An electron in a layer with a Coulomb-like wall potential and a magnetic field: local-energy bounds

In effective atomic units, H = −½ d²/dz² − 1/z + 2(z − 0.5)² acts in the 1D continuum region 0 < z < 2, with ψ = 0 on both walls. A magnetic field B = 2 lies in the plane of the walls, and the momentum along them centres its parabola at z = 0.5. Bound E, the lowest level, from both sides.

Bounds, including intermediate ones, are rounded outwards (lower ones down, upper ones up). Gaps and shortfalls come from the printed numbers.

The terms 0.5 − 2z + 2z² are at least 0. Removing the wall at z = 2 lowers every level, to the Coulomb level n = 1, so E ≥ −1²/(2·1²) = −0.5000. A share 0.64 of the kinetic energy holds −1/z above its level n = 1, −0.5/0.64. The other 0.36 sees the empty cavity, whose lowest level exceeds 1.233, so E ≥ 0.36·1.233 − 0.5/0.64 ≥ −0.3374. The tangent 1/z ≤ (1/8)/z² + 2 turns the empty cavity's Bessel order 1/2 into 0. That function's first positive zero exceeds 2.404, so E ≥ 2.404²/8 − 2 ≥ −1.278.

Put z = 2x and write ψ = f(x). On 0 < x < 1,
  Hf = [−x f″ − (4 − 4x + 32x² − 64x³)f]/(8x).
The boundary conditions are f(0) = 0 and f(1) = 0. If f > 0 inside, E lies between the extremes of the local energy e = Hf/f (Barta). For e to stay finite, f needs f″(0) = −4f′(0) and f″(1) = 0.

For f = a₀ + a₁x + a₂x² + a₃x³ + a₄x⁴ that means a₀ = 0, 2a₁ + a₂ = 0, a₀ + a₁ + a₂ + a₃ + a₄ = 0 and a₂ + 3a₃ + 6a₄ = 0, so f = 3x − 6x² + 4x³ − x⁴ = x(1 − x)(3 − 3x + x²). Then e = (3 − 28x + 73x² − 56x³ + 16x⁴)/(6 − 6x + 2x²), which is least near x = 0.27 and greatest at x = 1, so −0.06 ≤ E ≤ 4.

Degree 5 allows:
  f = x(1 − x)(5 − 5x − x² + 2x³) = 5x − 10x² + 4x³ + 3x⁴ − 2x⁵,
  f′ = 5 − 20x + 12x² + 12x³ − 10x⁴,
  f″ = −20 + 24x + 36x² − 40x³,
  8x·Hf = 36x² − 252x³ + 684x⁴ − 748x⁵ + 152x⁶ + 256x⁷ − 128x⁸,
  e = (9 − 54x + 117x² − 70x³ − 32x⁴ + 32x⁵)/(10 − 10x − 2x² + 4x³).
Expand both polynomials in x^j(1 − x)^(5 − j):
j | numerator | denominator | ratio
0 | 9 | 10 | 0.90
1 | −9 | 40 | −0.23
2 | −9 | 58 | −0.16
3 | 47 | 38 | 1.24
4 | 8 | 12 | 0.67
5 | 2 | 2 | 1.00
The denominators are positive, so f has no other zero and e is a weighted mean of the ratios. Rows 1 and 3 prove −0.23 ≤ E ≤ 1.24. Subdivision sharpens that to 0.17 ≤ E ≤ 1.00, with e least near x = 0.34.

Degree 10 does better:
  f = x(1 − x)(45 − 45x + 27x² − 128x³ + 170x⁴ − 5x⁵ − 118x⁶ + 76x⁷ − 14x⁸) = 45x − 90x² + 72x³ − 155x⁴ + 298x⁵ − 175x⁶ − 113x⁷ + 194x⁸ − 90x⁹ + 14x¹⁰,
  f′ = 45 − 180x + 216x² − 620x³ + 1490x⁴ − 1050x⁵ − 791x⁶ + 1552x⁷ − 810x⁸ + 140x⁹,
  f″ = −180 + 432x − 1860x² + 5960x³ − 5250x⁴ − 4746x⁵ + 10864x⁶ − 6480x⁷ + 1260x⁸,
  8x·Hf = 108x² − 228x³ + 708x⁴ − 4626x⁵ + 16206x⁶ − 30568x⁷ + 29924x⁸ − 7708x⁹ − 13856x¹⁰ + 15352x¹¹ − 6208x¹² + 896x¹³,
  e = (54 − 60x + 294x² − 2019x³ + 6084x⁴ − 9200x⁵ + 5762x⁶ + 1908x⁷ − 5020x⁸ + 2656x⁹ − 448x¹⁰)/(180 − 180x + 108x² − 512x³ + 680x⁴ − 20x⁵ − 472x⁶ + 304x⁷ − 56x⁸).
Expand both polynomials in x^j(1 − x)^(10 − j):
j | numerator | denominator | ratio
0 | 54 | 180 | 0.3000
1 | 480 | 1620 | 0.2963
2 | 2184 | 6588 | 0.3315
3 | 4653 | 15472 | 0.3007
4 | 6483 | 22800 | 0.2843
5 | 7417 | 22036 | 0.3366
6 | 4717 | 14388 | 0.3278
7 | 1875 | 6424 | 0.2919
8 | 639 | 1916 | 0.3335
9 | 111 | 352 | 0.3153
10 | 11 | 32 | 0.3438
Rows 4 and 10 prove 0.2843 ≤ E ≤ 0.3438. Subdivision sharpens that to 0.2997 ≤ E ≤ 0.3438, with e least near x = 0.01.

The next level is Δ ≈ 4.12 higher. Polynomials fitted to flatten e about a numerical solution's energy, checked exactly, give:
degree | lower | upper | gap/Δ | seconds
6 | 0.12 | 0.79 | 0.16 | 0.007
8 | 0.292 | 0.331 | 0.0095 | 0.01
10 | 0.3088 | 0.3113 | 6.1e-4 | 0.02
12 | 0.310024 | 0.310104 | 1.9e-5 | 0.02
15 | 0.3100628 | 0.3100657 | 7.0e-7 | 0.03

At E ≈ 0.3101 the eigenfunction's series begins x − 2x² + 1.59x³ − 3.45x⁴ + 7.21x⁵, and f/45 begins x − 2x² + 1.6x³ − 3.44x⁴ + 6.62x⁵. The printed f of degree 10 has ⟨z⟩ ≈ 0.7601, against 0.7595 for the eigenfunction (both uncertified). Its bounds are 0.011 Δ apart, while its mean energy is only 6.2e-7 Δ above E (from unrounded values). The comparison bounds fall short of the best upper bound by 0.20 Δ (free atom), 0.16 Δ (shared kinetic energy) and 0.39 Δ (inverse-square tangent).

The lowest level of H + gz is concave in g, with slope ⟨z⟩. Local-energy bounds put it above 0.38575 at g = 0.1, above 0.23384 at g = −0.1 and below 0.31007 at g = 0. The two chords give 0.7568 ≤ ⟨z⟩ ≤ 0.7623.